Local energies for the Ising model in a tilted field on a graph of five sites and seven bonds

The bonds ⟨ij⟩ are 1–2, 1–3, 2–3, 2–4, 2–5, 3–4, 3–5. With Pauli matrices, H = Σ J ZᵢZⱼ − Σ h Xᵢ − Σ b Zᵢ. Enclose the lowest eigenvalue E₀ for
  (a) J = 1; h = 3; b = 1
  (b) J = 1; h = 2; b = 1

Bounds are rounded outwards (lower ones down, upper ones up). Percentages come from the rounded numbers as printed.

(a) No off-diagonal element is positive, so by Perron–Frobenius some ground state is nonnegative and has every symmetry. Up to the site permutations (1 4 5), (1 4) and (2 3), the amplitudes (with their weights) are ψ₁ on ↑↑↑↑↑ (1), ψ₂ on ↓↑↑↑↑ (3), ψ₃ on ↑↓↑↑↑ (2), ψ₄ on ↓↓↑↑↑ (6), ψ₅ on ↓↑↑↓↑ (3), ψ₆ on ↑↓↓↑↑ (1), ψ₇ on ↓↓↓↑↑ (3), ψ₈ on ↓↓↑↓↑ (6), ψ₉ on ↓↑↑↓↓ (1), ψ₁₀ on ↓↓↓↓↑ (3), ψ₁₁ on ↓↓↑↓↓ (2), ψ₁₂ on ↓↓↓↓↓ (1). The weight w counts the configurations that share an amplitude. H is symmetric for the squared norm Σ wψ², and ⟨H⟩ = Σ wψ(Hψ)/Σ wψ². On the amplitudes, H acts as
  (Hψ)₁ = 2ψ₁ − 9ψ₂ − 6ψ₃
  (Hψ)₂ = −3ψ₁ − 6ψ₄ − 6ψ₅
  (Hψ)₃ = −3ψ₁ − 4ψ₃ − 9ψ₄ − 3ψ₆
  (Hψ)₄ = −3ψ₂ − 3ψ₃ − 2ψ₄ − 3ψ₇ − 6ψ₈
  (Hψ)₅ = −6ψ₂ − 2ψ₅ − 6ψ₈ − 3ψ₉
  (Hψ)₆ = −6ψ₃ − 6ψ₆ − 9ψ₇
  (Hψ)₇ = −6ψ₄ − 3ψ₆ − 6ψ₁₀
  (Hψ)₈ = −6ψ₄ − 3ψ₅ − 3ψ₁₀ − 3ψ₁₁
  (Hψ)₉ = −9ψ₅ − 4ψ₉ − 6ψ₁₁
  (Hψ)₁₀ = −6ψ₇ − 6ψ₈ + 6ψ₁₀ − 3ψ₁₂
  (Hψ)₁₁ = −9ψ₈ − 3ψ₉ + 2ψ₁₁ − 3ψ₁₂
  (Hψ)₁₂ = −9ψ₁₀ − 6ψ₁₁ + 12ψ₁₂
The row sums are −13, −15, −19, −17, −17, −21, −15, −15, −19, −9, −13, −3, so E₀ ≥ −21 (Gershgorin).

For any positive ψ, the lowest level is a weighted average of the entry-by-entry ratios Hψ/ψ, as the overlap of ψ with that nonnegative ground state shows. So the least ratio is a lower bound (Barta), while ⟨H⟩ is an upper bound. ψ = (4, 4, 5, 4, 4, 5, 3, 3, 5, 2, 3, 2) gives Hψ = (−58, −60, −83, −62, −65, −87, −51, −51, −74, −30, −42, −12), with ratios −14.5, −15, −16.6, −15.5, −16.25, −17.4, −17, −17, −14.8, −15, −14, −6. The least gives E₀ ≥ −87/5 = −17.4, and ⟨H⟩ = (−232 − 720 − 830 − 1488 − 780 − 435 − 459 − 918 − 370 − 180 − 252 − 24)/(16 + 48 + 50 + 96 + 48 + 25 + 27 + 54 + 25 + 12 + 18 + 4) = −6688/423 ≤ −15.8108.

ψ = (11, 11, 16, 12, 11, 18, 10, 9, 12, 6, 8, 4) gives Hψ = (−173, −171, −259, −189, −178, −294, −162, −147, −195, −90, −113, −54), with ratios of about −15.73, −15.55, −16.19, −15.75, −16.18, −16.33, −16.2, −16.33, −16.25, −15, −14.125, −13.5. The least gives E₀ ≥ −49/3 ≥ −16.3334, and ⟨H⟩ = (−1903 − 5643 − 8288 − 13608 − 5874 − 5292 − 4860 − 7938 − 2340 − 1620 − 1808 − 216)/(121 + 363 + 512 + 864 + 363 + 324 + 300 + 486 + 144 + 108 + 128 + 16) ≤ −15.9265.

Hence −16.3334 ≤ E₀ ≤ −15.9265, a gap of 4.1% of the trial energy's depth below the best unsymmetrized configuration (at −6). Numerically (uncertified) E₀ ≈ −15.9423, so the lower bound has 96% of the slack.

(b) Now
  (Hψ)₁ = 2ψ₁ − 6ψ₂ − 4ψ₃
  (Hψ)₂ = −2ψ₁ − 4ψ₄ − 4ψ₅
  (Hψ)₃ = −2ψ₁ − 4ψ₃ − 6ψ₄ − 2ψ₆
  (Hψ)₄ = −2ψ₂ − 2ψ₃ − 2ψ₄ − 2ψ₇ − 4ψ₈
  (Hψ)₅ = −4ψ₂ − 2ψ₅ − 4ψ₈ − 2ψ₉
  (Hψ)₆ = −4ψ₃ − 6ψ₆ − 6ψ₇
  (Hψ)₇ = −4ψ₄ − 2ψ₆ − 4ψ₁₀
  (Hψ)₈ = −4ψ₄ − 2ψ₅ − 2ψ₁₀ − 2ψ₁₁
  (Hψ)₉ = −6ψ₅ − 4ψ₉ − 4ψ₁₁
  (Hψ)₁₀ = −4ψ₇ − 4ψ₈ + 6ψ₁₀ − 2ψ₁₂
  (Hψ)₁₁ = −6ψ₈ − 2ψ₉ + 2ψ₁₁ − 2ψ₁₂
  (Hψ)₁₂ = −6ψ₁₀ − 4ψ₁₁ + 12ψ₁₂
The row sums are −8, −10, −14, −12, −12, −16, −10, −10, −14, −4, −8, 2, so E₀ ≥ −16.

ψ = (3, 3, 5, 4, 3, 6, 3, 3, 3, 2, 2, 1) gives Hψ = (−32, −34, −62, −42, −36, −74, −36, −30, −38, −14, −22, −8), with ratios of about −10.67, −11.33, −12.4, −10.5, −12, −12.33, −12, −10, −12.67, −7, −11, −8. The least gives E₀ ≥ −38/3 ≥ −12.6667, and ⟨H⟩ = (−96 − 306 − 620 − 1008 − 324 − 444 − 324 − 540 − 114 − 84 − 88 − 8)/(9 + 27 + 50 + 96 + 27 + 36 + 27 + 54 + 9 + 12 + 8 + 1) = −989/89 ≤ −11.1123.

ψ = (6, 5, 10, 6, 5, 14, 6, 4, 6, 3, 3, 2) gives Hψ = (−58, −56, −116, −70, −58, −160, −64, −46, −66, −26, −34, −6), with ratios of about −9.67, −11.2, −11.6, −11.67, −11.6, −11.43, −10.67, −11.5, −11, −8.67, −11.33, −3. The least gives E₀ ≥ −35/3 ≥ −11.6667, and ⟨H⟩ = (−348 − 840 − 2320 − 2520 − 870 − 2240 − 1152 − 1104 − 396 − 234 − 204 − 12)/(36 + 75 + 200 + 216 + 75 + 196 + 108 + 96 + 36 + 27 + 18 + 4) ≤ −11.2603.

Hence −11.6667 ≤ E₀ ≤ −11.2603, a gap of 7.7% of the trial energy's depth below the best unsymmetrized configuration (at −6). Numerically E₀ ≈ −11.3058, so the lower bound has 89% of the slack.